Young-diagram inequalities for the SU(4) distorted diamond chain

For each n ∈ ℤ, the sites aₙ, bₙ and cₙ have four states (colours), P swaps two sites, and

H = Σₙ [2 [P(aₙ, bₙ) + P(cₙ, aₙ₊₁)] + 3 P(bₙ, cₙ) + P(aₙ, cₙ) + P(bₙ, aₙ₊₁)].

Bound the ground-state energy per cell, e, in exact rationals.

Bounds and percentage ranges are rounded outwards (lower ends down, upper ends up), but values after ≈ are rounded to the nearest. The gap and percentages come from the printed bounds.

Averaged over n, let x = ⟨P(aₙ, bₙ) + P(cₙ, aₙ₊₁)⟩/2, y = ⟨P(bₙ, cₙ)⟩ and z = ⟨P(aₙ, cₙ) + P(bₙ, aₙ₊₁)⟩/2, so that e = 4x + 3y + 2z. A block here is two groups of sites, with one coupling inside each and one between them. The sum P(A) of all swaps in a group equals Σ(column − row) over the boxes of its Young diagram, which has at most four rows and is written by row lengths. The swaps across are P(A; B) = P(A ∪ B) − P(A) − P(B), and α⊗β → γ gives the diagrams of A, B and A ∪ B. A block's lowest level, averaged over its images under the lattice's symmetries, is a linear inequality on the means, and a linear program combines these.

Single bonds give x ≥ −1, y ≥ −1 and z ≥ −1, so e ≥ −4 − 3 − 2 = −9. Such blocks of three or four gain nothing in x, y and z alone.

Blocks of up to five sites:
- 2P(a₁, c₁; b₁) − P(a₁, c₁) is least for [11]⊗[1] → [111], at 2(−3 + 1) − (−1) = −3, tied with [2]⊗[1] → [21], so 2x + 2y − z ≥ −3.
- P(b₁, c₁, b₂, c₂; a₂) is least for [211]⊗[1] → [2111], at −5 + 2 = −3, so x + z ≥ −3/2 (the last optimum had −2).
Then e = (2/3)(2x + 2y − z) + (8/3)(x + z) + (5/3)y ≥ −2 − 4 − 5/3 = −23/3 ≈ −7.6667. An optimal point is x = −5/6, y = −1, z = −2/3. Such blocks of six gain nothing in x, y and z alone.

Bring in the uncoupled p = ⟨P(cₙ, bₙ₊₁)⟩, q = ⟨P(aₙ, aₙ₊₁)⟩ and r = ⟨P(bₙ, bₙ₊₁) + P(cₙ, cₙ₊₁)⟩/2, which must cancel in the end:
- P(a₁, b₁, b₂, c₂; c₁, a₂) is least for [211]⊗[2] → [2211], at −5 + 2 − 1 = −4, tied with [22]⊗[11] → [2211], [22]⊗[2] → [222] and [31]⊗[11] → [3111], so x + y + 3z + p + q + r ≥ −4.
- 2P(a₁, a₂; b₁) − P(a₁, a₂) is least for [11]⊗[1] → [111], at 2(−3 + 1) − (−1) = −3, tied with [2]⊗[1] → [21], so 2x + 2z − q ≥ −3.
- 2P(b₁, b₂; a₂) − P(b₁, b₂) is least for [11]⊗[1] → [111], at 2(−3 + 1) − (−1) = −3, tied with [2]⊗[1] → [21], so 2x + 2z − r ≥ −3.
- 2P(c₁, b₂; a₂) − P(c₁, b₂) is least for [11]⊗[1] → [111], at 2(−3 + 1) − (−1) = −3, tied with [2]⊗[1] → [21], so 4x − p ≥ −3.
Then e = (10/23)(2x + 2y − z) + (8/23)(x + y + 3z + p + q + r) + (8/23)(2x + 2z − q) + (8/23)(2x + 2z − r) + (8/23)(4x − p) + (41/23)y ≥ −30/23 − 32/23 − 24/23 − 24/23 − 24/23 − 41/23 = −175/23 ≈ −7.6087. An optimal point is x = −19/23, y = −1, z = −15/23, p = −7/23, q = 1/23, r = 1/23.

All two-group blocks of up to six among seven consecutive sites (ordered a₁, b₁, c₁, a₂, …), with 12 unknowns, give e ≥ −1429/189 ≈ −7.5608 from 9 inequalities, a separate certificate that is not printed. The uncoupled p, q and r were picked with hindsight, by trying subsets of the means in this program's certificate.

From above, take products of antisymmetrized blocks. A swap is −1 inside one, and between blocks its mean is the chance of equal colours. Periods of 1, 2, 3 and 4 cells were searched.
- Single sites, repeated every cell: give colour 1 to a₁, colour 2 to b₁ and colour 3 to c₁. Then x = 0, y = 0 and z = 0, so e ≤ 0.
- Pairs, repeated every four cells: antisymmetrize a₁b₁ in colours {1, 2}, c₁a₂ in colours {3, 4}, b₂c₂ in colours {1, 2}, a₃b₃ in colours {3, 4}, c₃a₄ in colours {1, 2} and b₄c₄ in colours {3, 4}. Then x = (−4×1 + 4×0)/8 = −1/2, y = (2×0 − 2×1)/4 = −1/2 and z = 0, so e ≤ −7/2 = −3.5.
- Up to four sites, repeated every four cells: antisymmetrize a₁b₁c₁a₂ in a singlet, b₂c₂a₃b₃ in a singlet and c₃a₄b₄c₄ in a singlet. Then x = (−6×1 + 2×1/4)/8 = −11/16, y = (−3×1 + 1/4)/4 = −11/16 and z = (−4×1 + 4×1/4)/8 = −3/8, so e ≤ −89/16 = −5.5625.

Numerically, weighted clusters of 8 sites certify e ≥ −7.206 (2 s for the best cluster tried), and a matrix-product state of bond dimension 32 certifies e ≤ −6.786 (15 s). The gap between the rational bounds −1429/189 (from all two-group blocks) and −89/16 is 2.00, about 22% of the best upper bound's depth below the infinite-temperature energy of 2.25. By the numerical bounds, the rational lower bound's own error is 17 to 39% of that gap.

The matrix-product state has x = −0.687, y = −0.982, z = −0.546, p = 0.076, q = 0.070 and r = 0.204 (uncertified).

With coupling J on the z bonds, e = 4x + 3y + 2Jz. Keep to coupled pairs. Other blocks then matter too:
- 2P(a₁, b₁; c₁) − P(a₁, b₁) is least for [11]⊗[1] → [111], at 2(−3 + 1) − (−1) = −3, tied with [2]⊗[1] → [21], so −x + 2y + 2z ≥ −3.

J | optimal x, y, z | e ≥
0 to 2 | −5/6, −1, −2/3 | −19/3 − (4/3)J
2 to 17/4 | −2/3, −1, −5/6 | −17/3 − (5/3)J
17/4 to 12 | −1/2, −3/4, −1 | −17/4 − 2J